Raising a lower bound with batches of operators: two C–C π bonds of the molecule C#CBF with its C1–C2–B angle at 140°

The molecule C₂H₂BF (SMILES C#CBF, with its heavy atoms numbered from the left), with its C1–C2–B angle set to 140°. It lies in the xy plane. Bond lengths in Å: C1–C2 1.20. We keep 4 electrons in 4 atom-centred combinations of RHF/6-31G orbitals, and freeze the other 24. They are 1 = p(C1), 2 = p(C2), 3 = pz(C1), 4 = pz(C2).

Let a_p and b_p remove an up and a down electron from orbital p, and E_pq = a_p†a_q + b_p†b_q. Then H = Σ h_pq E_pq + ½ Σ (pq|rs) (E_pq E_rs − δ_qr E_ps) is defined by these rounded integrals, with h_pq = h_qp and (pq|rs) = (qp|rs) = (rs|pq). Any others are set to zero. That can drop small repulsion integrals, apart from their mean field, which we add to h. With that and the rounding, this H is only a model of the active space. Energies are in millihartree.
h11 = −1541, h22 = −1605, h33 = −1529, h44 = −1594, h12 = −162, h34 = −159
(11|11) = 622, (11|22) = 347, (11|33) = 553, (11|44) = 339, (22|22) = 648, (22|33) = 338, (22|44) = 567, (33|33) = 612, (33|44) = 348, (44|44) = 629
(12|12) = 6, (13|13) = 32, (24|24) = 36, (34|34) = 6
(11|12) = −12, (11|34) = −16, (22|12) = −16, (22|34) = −16, (33|12) = −12, (33|34) = −17, (44|12) = −13, (44|34) = −16
(12|34) = 4, (13|24) = 5

E₀ is the lowest energy of this finite-basis H for N↑ = 2 up and N↓ = 2 down electrons. Write u_p = a_p†a_p and d_p = b_p†b_p for the occupations. ⟨H⟩ is linear in the moments, the expectation values of normal-ordered products, which make up the reduced density matrices (RDMs). As H is real, we can take the state to be real, so that a product and its adjoint have the same moment. We also average every state over exchanging up and down, so that ⟨d1⟩ = ⟨u1⟩ and so on. Minimizing ⟨H⟩ over all values of the moments that meet a chosen set of necessary conditions is a semidefinite program, and gives a lower bound (the variational 2-RDM method, or bootstrap).

The N-representability conditions that we impose are:
- Sum rules: ⟨(N↑ − 2)X⟩ = ⟨(N↓ − 2)X⟩ = 0, where X is 1, a_p†a_q or b_p†b_q.
- The square O†O has ⟨O†O⟩ ≥ 0 for every real combination O of the operators in a chosen basis, so that their moment matrix ⟨A†B⟩ is positive semidefinite. It has a block for each way of changing N↑ and N↓, up to exchanging them: a†a (with b†b and 1), a†b, aa, ba, a†a†, a†b†, a and a†. Complete blocks give the P (pair), Q (hole pair) and G (particle–hole) conditions.

For a cubic operator O, the three-body terms cancel in the anticommutator {O†, O} = O†O + OO†, which we take as its square. So ⟨{O†, O}⟩ ≥ 0 is one more condition on the same moments (Erdahl). Cubic operators in the basis get blocks of their own, with entries ⟨{A†, B}⟩. The blocks are a†aa (with b†ba) and b†aa, which if complete give the T2 condition, and aaa and baa, which give T1.

This H is small enough to diagonalize, so we do that first. To make a trial state, we take the main kets of the exact lowest state, and optimize and round their amplitudes. This trial state, which we don't normalize, gives an upper bound. In its kets, pq creates the singlet pair a_p†b_q† + a_q†b_p†, and pp creates a_p†b_p†.
ψ = 100|12 34⟩ + 77|22 33⟩ + 76|11 44⟩ + 75|12 44⟩ + 74|22 34⟩ + 66|12 33⟩ + 64|11 34⟩ + 40|22 44⟩ + 31|11 33⟩ + 9|13 24⟩ − 6|11 22⟩ − 6|33 44⟩
Its energy is U ≈ −4396.115, and its correlation energy, counted from the determinant of its most occupied natural orbitals, is 70. The orbitals hold 0.96, 1.04, 0.97 and 1.03 electrons. By the gap we mean U minus the lower bound, and by a gain or loss a rise or fall of the lower bound. We also use E₀ to judge our progress and decide when to stop.

We start with every linear and quadratic operator in the basis. The bound is then −4398.320.

For a large molecule, one solve for each operator is too slow, so here we add batches of up to 4. A candidate is an operator or small group that would give its block a negative eigenvalue at the minimizer, and its square is that of the lowest eigenvector. In each round we shortlist up to 80 candidates, by cheap estimates that use ψ. Choices are made before rounding, and ties or very near ties are broken arbitrarily. Gains, losses and computed bounds follow from the rounded gaps, so a very small gain or loss shows as zero. Moments, matrix entries, weights and other diagnostics are each rounded from unrounded values, so they can disagree in the last digits, or show as zero when small. Numbers are computed in floating point unless they are called proved. Proved bounds are rounded outwards, and the windows between them come from the printed numbers, as do percentages. By the minimizer we mean the optimal moments, taken near their analytic centre if they aren't unique.

If a square averages to −v at the minimizer, forcing it up to zero should raise the bound by about kv²/2, where k is its stiffness. A new operator often gains more than that, since it allows other squares too. One extra solve gives the stiffness of every square: 1/k = gᵀ(∇²Φ)⁻¹g, where g is the gradient of that average with respect to the independent moments, and Φ = −μ Σ log det is the interior-point solver's barrier, summed over the blocks and scalar inequalities, at the central path's point with μ = gap/200.

Candidates can overlap, if they push the minimizer the same way. With C_ij = g_iᵀ(∇²Φ)⁻¹g_j, the overlap of two is C_ij/√(C_ii C_jj), and a batch's joint estimate is the maximum of w·v − wᵀCw/2 over weights w ≥ 0. We fill batches in several ways: by violation per operator, by estimate per operator, by whatever adds most to the joint estimate per operator, and by estimate within each of the two most promising blocks, if that gives a full batch that is new. We then solve again for each batch and keep the best. The gains of single candidates and pairs are shown only for comparison, and the pairs are mostly those with the lowest and highest overlaps.

The dual solution is a certificate: it writes ⟨H⟩ as the bound plus nonnegative terms, such as weighted squares. A term's slack is its value in ψ, so the slacks add up to the gap and show where the bound, or ψ, falls short. In a tight certificate, an operator's square can therefore have a large weight only if the operator nearly annihilates ψ. A certificate's split into squares isn't unique, so squares that we quote in different places can come from different splits.

Round 1. The gap is 2.205.
Terms with most slack, taking at most one from each block: the square of u1 + d1 + 0.97 u3 − 1.98 + … with weight 315 has 1.0.
The off-diagonal moments that lower the minimizer's energy most, relative to ψ, are ⟨a2†b4†b2a4⟩ = −0.0214 (−0.0182 in ψ; coefficient 72 in ⟨H⟩, counting every term with this moment), ⟨a1†b3†b1a3⟩ = −0.0214 (−0.0182 in ψ; coefficient 64 in ⟨H⟩) and ⟨a1†b3†b4a2⟩ = 0.173 (0.179 in ψ; coefficient 16 in ⟨H⟩).
The candidates in any of the batches:
add | lowest eigenvector of the enlarged matrix | eigenvalue −v | eigenvector's square in ψ | k | kv²/2 | gain
b1†a3a1, b1†a4a2, b2†a4a1, b2†a4a2 | 0.8 b2†a4a1 + 0.5 b1†a3a1 + 0.3 b1†a4a2 + 0.03 b2†a4a2 | −0.0010 | 0.00002 | 63000 | 0.032 | 0.204
b1†a4a3, b4†a4a2 | b1†a4a3 + 0.03 b4†a4a2 | −0.00030 | 0.00030 | 540000 | 0.024 | 0.031
b2†a2a1, b2†a4a3 | 0.9 b2†a4a3 + 0.4 b2†a2a1 | −0.00045 | 0.00010 | 640000 | 0.065 | 0.068
b4†a2a1, b4†a4a3 | 0.9 b4†a2a1 + 0.4 b4†a4a3 | −0.00045 | 0.00010 | 640000 | 0.065 | 0.068
b2a2a1, b2a4a3 | 0.9 b2a2a1 + 0.4 b2a4a3 | −0.00045 | 0.00010 | 640000 | 0.065 | 0.068
b4a2a1, b4a4a3 | 0.9 b4a4a3 + 0.4 b4a2a1 | −0.00045 | 0.00010 | 640000 | 0.065 | 0.068
Some pairs of them:
one | other | overlap | gain from both
b1†a3a1, b1†a4a2, b2†a4a1, b2†a4a2 | b2a2a1, b2a4a3 | −0.14 | 0.247
b2†a2a1, b2†a4a3 | b2a2a1, b2a4a3 | 1.00 | 0.068
b4†a2a1, b4†a4a3 | b4a2a1, b4a4a3 | 1.00 | 0.068
The batches:
filled by | candidates | sum of estimates | joint estimate | gain
most violated | b1†a3a1, b1†a4a2, b2†a4a1, b2†a4a2 | 0.032 | 0.032 | 0.204
highest estimates | b2†a2a1, b2†a4a3; b2a2a1, b2a4a3 | 0.130 | 0.066 | 0.068
best joint estimate | b2†a2a1, b2†a4a3; b1†a4a3, b4†a4a2 | 0.089 | 0.076 | 0.085
block b†aa only | b2†a2a1, b2†a4a3; b4†a2a1, b4†a4a3 | 0.130 | 0.067 | 0.068
block baa only | b2a2a1, b2a4a3; b4a2a1, b4a4a3 | 0.130 | 0.067 | 0.068
We keep b1†a3a1, b1†a4a2, b2†a4a1 and b2†a4a2. To see why b2†a4a1 and b1†a3a1 go together, note that (b2†a4a1)†|22 33⟩ = −(b1†a3a1)†|12 34⟩. These kets have amplitudes 77 and 100 in ψ, so they cancel in the adjoint of b2†a4a1 + 0.77 b1†a3a1. Its square averages to 0.0049 in ψ, against 0.24 for b2†a4a1 alone. The new certificate has b1†a3a1 in the square of b2†a4a1 + 0.65 b1†a3a1 + 0.35 b1†a4a2 + 0.03 b2†a4a2, with weight 209.

Round 2. The gap is 2.001.
The candidates in any of the batches:
add | eigenvector | −v | in ψ | k | kv²/2 | gain
b1†a2a1, b1†a4a3 | 0.9 b1†a4a3 + 0.4 b1†a2a1 | −0.00066 | 0.00012 | 600000 | 0.13 | 0.112
b2†a3a2 | 0.7 b2†a3a2 − 0.6 b2†a4a1 + 0.2 b1†a3a1 − 0.1 b1†a4a2 + … | −0.0015 | 0.00002 | 59000 | 0.066 | 0.059
b3†a2a1 | 0.9 b3†a2a1 − 0.3 b2†a4a1 − 0.2 b1†a3a1 − 0.1 b1†a4a2 + … | −0.00056 | 0.00028 | 100000 | 0.016 | 0.028
b4†a2a1 | 0.8 b4†a2a1 − 0.5 b2†a4a1 − 0.3 b1†a3a1 − 0.2 b1†a4a2 + … | −0.00089 | 0.000042 | 65000 | 0.026 | 0.034
b4†a4a3 | 0.7 b4†a4a3 + 0.5 b2†a4a1 + 0.3 b1†a4a2 + 0.2 b1†a3a1 + … | −0.0015 | 0.00004 | 120000 | 0.14 | 0.146
b1a2a1, b1a4a3 | 0.9 b1a2a1 + 0.4 b1a4a3 | −0.00066 | 0.00012 | 600000 | 0.13 | 0.112
b3a2a1, b3a4a3 | 0.9 b3a4a3 + 0.4 b3a2a1 | −0.00064 | 0.00012 | 600000 | 0.12 | 0.105
Some pairs of them:
one | other | overlap | gain from both
b1†a2a1, b1†a4a3 | b2†a3a2 | −0.04 | 0.196
b1†a2a1, b1†a4a3 | b3†a2a1 | 0.26 | 0.114
b1†a2a1, b1†a4a3 | b1a2a1, b1a4a3 | 1.00 | 0.112
b1a2a1, b1a4a3 | b3a2a1, b3a4a3 | 0.92 | 0.113
The batches:
filled by | candidates | sum of estimates | joint estimate | gain
most violated | b2†a3a2; b4†a4a3; b4†a2a1; b3†a2a1 | 0.248 | 0.16 | 0.327
highest estimates | b4†a4a3; b2†a3a2; b1†a2a1, b1†a4a3 | 0.336 | 0.27 | 0.277
best joint estimate | b4†a4a3; b1†a2a1, b1†a4a3; b4†a2a1 | 0.296 | 0.28 | 0.312
block baa only | b1a2a1, b1a4a3; b3a2a1, b3a4a3 | 0.25 | 0.13 | 0.113
We keep b2†a3a2, b3†a2a1, b4†a2a1 and b4†a4a3. Note that (b2†a3a2)†|12 34⟩ = −(b1†a3a1)†|12 34⟩ and (b2†a3a2)†|13 24⟩ = (b1†a3a1)†|12 34⟩. In ψ, |12 34⟩ and |13 24⟩ have amplitudes 100 and 9, so they cancel in the adjoint of b2†a3a2 + 0.91 b1†a3a1. Its square averages to 0.0009 in ψ, against 0.29 for b2†a3a2 alone. The new certificate has b2†a3a2 in the square of b2†a3a2 + 0.53 b1†a3a1 − 0.42 b2†a4a1 + 0.15 b4†a4a3 + …, with weight 123, and its cross terms with b2†a3a2 supply 36 of the coefficient 72 of ⟨a2†b4†b2a4⟩ in ⟨H⟩.

Round 3. The gap is 1.674.
The candidates in any of the batches:
add | eigenvector | −v | in ψ | k | kv²/2 | gain
b1†a4a1 | 0.8 b3†a2a1 + 0.3 b2†a4a1 − 0.3 b2†a4a2 − 0.3 b1†a4a1 + … | −0.00012 | 0.000037 | 500000 | 0.004 | 0.012
b1†a3a2 | 0.8 b3†a2a1 − 0.3 b1†a3a1 − 0.3 b2†a4a2 − 0.3 b1†a3a2 + … | −0.00027 | 0.000010 | 360000 | 0.013 | 0.018
b2†a3a1 | 0.9 b3†a2a1 − 0.2 b2†a4a1 − 0.2 b4†a4a3 + 0.2 b2†a3a1 + … | −0.00075 | 0.00010 | 270000 | 0.076 | 0.095
b3†a4a3 | 0.6 b2†a4a1 − 0.5 b3†a2a1 − 0.5 b3†a4a3 + 0.3 b1†a3a1 + … | −0.00030 | 0.000024 | 98000 | 0.004 | 0.018
b1a2a1, b1a4a3 | 0.9 b1a2a1 + 0.5 b1a4a3 | −0.00016 | 0.000037 | 900000 | 0.012 | 0.018
b2a3a1, b2a4a2, b3a4a3 | b3a4a3 − 0.1 b2a4a2 + 0.1 b2a3a1 | −0.00064 | 0.000095 | 290000 | 0.059 | 0.073
Some pairs of them:
one | other | overlap | gain from both
b1†a3a2 | b1a2a1, b1a4a3 | 0.49 | 0.027
b2†a3a1 | b2a3a1, b2a4a2, b3a4a3 | 0.91 | 0.095
b3†a4a3 | b1a2a1, b1a4a3 | 0.01 | 0.027
b3†a4a3 | b2a3a1, b2a4a2, b3a4a3 | −0.08 | 0.082
The batches:
filled by | candidates | sum of estimates | joint estimate | gain
most violated | b2†a3a1; b3†a4a3; b1†a3a2; b1†a4a1 | 0.097 | 0.078 | 0.139
highest estimates | b2†a3a1; b2a3a1, b2a4a2, b3a4a3 | 0.135 | 0.076 | 0.095
best joint estimate | b2†a3a1; b3†a4a3; b1a2a1, b1a4a3 | 0.092 | 0.081 | 0.126
We keep b1†a4a1, b1†a3a2, b2†a3a1 and b3†a4a3. Note that b1†a3a2|22 33⟩ = b1†a4a1|12 34⟩. These kets have amplitudes 77 and 100 in ψ, so they cancel in b1†a3a2 − 0.77 b1†a4a1. Its square averages to 0.0058 in ψ, against 0.24 for b1†a3a2 alone. The new certificate has b1†a4a1 in the square of b3†a4a3 − 0.54 b1†a4a1 + 0.37 b3†a2a1 + 0.36 b1†a3a2 + 0.08 b1†a3a1 + …, with weight 119, and its cross terms with b1†a4a1 supply −10 of the coefficient −64 of ⟨u1a3†a4⟩ in ⟨H⟩.

With 12 operators added, the bound is −4397.650 and the gap is 1.535. We stop here, because none of the batches that we try next would close even a twentieth of the gap.

To judge what completing one block would gain, we can add up kv²/2 over the negative eigenvectors that it would have at the last minimizer:
block | lowest eigenvalue | Σ kv²/2 | gain
a†aa | −0.0016 | 3.2 | 0.912
b†aa | −0.000062 | 0.002 | 0.006
aaa | 0 | 0 | 0.000
baa | −0.000062 | 0.002 | 0.006
Completing every cubic block would leave a gap of 0.623.

The sum-of-squares certificate for the conditions that we chose, rounded to rational numbers and verified in exact arithmetic, proves E₀ ≥ −4397.651. These are some of its main squares:
weight | operator | slack
270 | d3 + 0.99 u3 + 0.87 u1 − 1.69 + … | 0.86
193 | b4†a2a1 − 0.21 b2†a4a1 − 0.14 b1†a4a2 + 0.14 b2†a3a2 + … | 0.002
167 | b2†a4a1 + 0.51 b1†a3a1 + 0.34 b1†a4a2 − 0.15 b2†a3a2 + … | 0.01
157 | b4†a4a3 + 0.44 b2†a3a2 + 0.25 b1†a3a1 + 0.2 b1†a4a2 + … | 0.004
155 | b3†a4a3 − 0.41 b1†a4a1 − 0.33 b2†a4a2 − 0.26 b2†a3a1 + … | 0.01
136 | b1†a3a2 + 0.48 b2†a4a2 + 0.31 b2†a3a1 − 0.21 b1†a4a1 + … | 0.01
Note that b1†a3a2|22 33⟩ = −b2†a4a2|12 34⟩. These kets have amplitudes 77 and 100 in ψ, so they cancel in b1†a3a2 + 0.77 b2†a4a2. Its square averages to 0.0049 in ψ, against 0.24 for b1†a3a2 alone.

With the trial state, we have proved −4397.651 ≤ E₀ ≤ −4396.115, a window of 1.536, or 2.2% of ψ's correlation energy. Our earlier diagonalization gave E₀ ≈ −4396.124, so the lower bound is off by 1.527 and the upper by 0.009.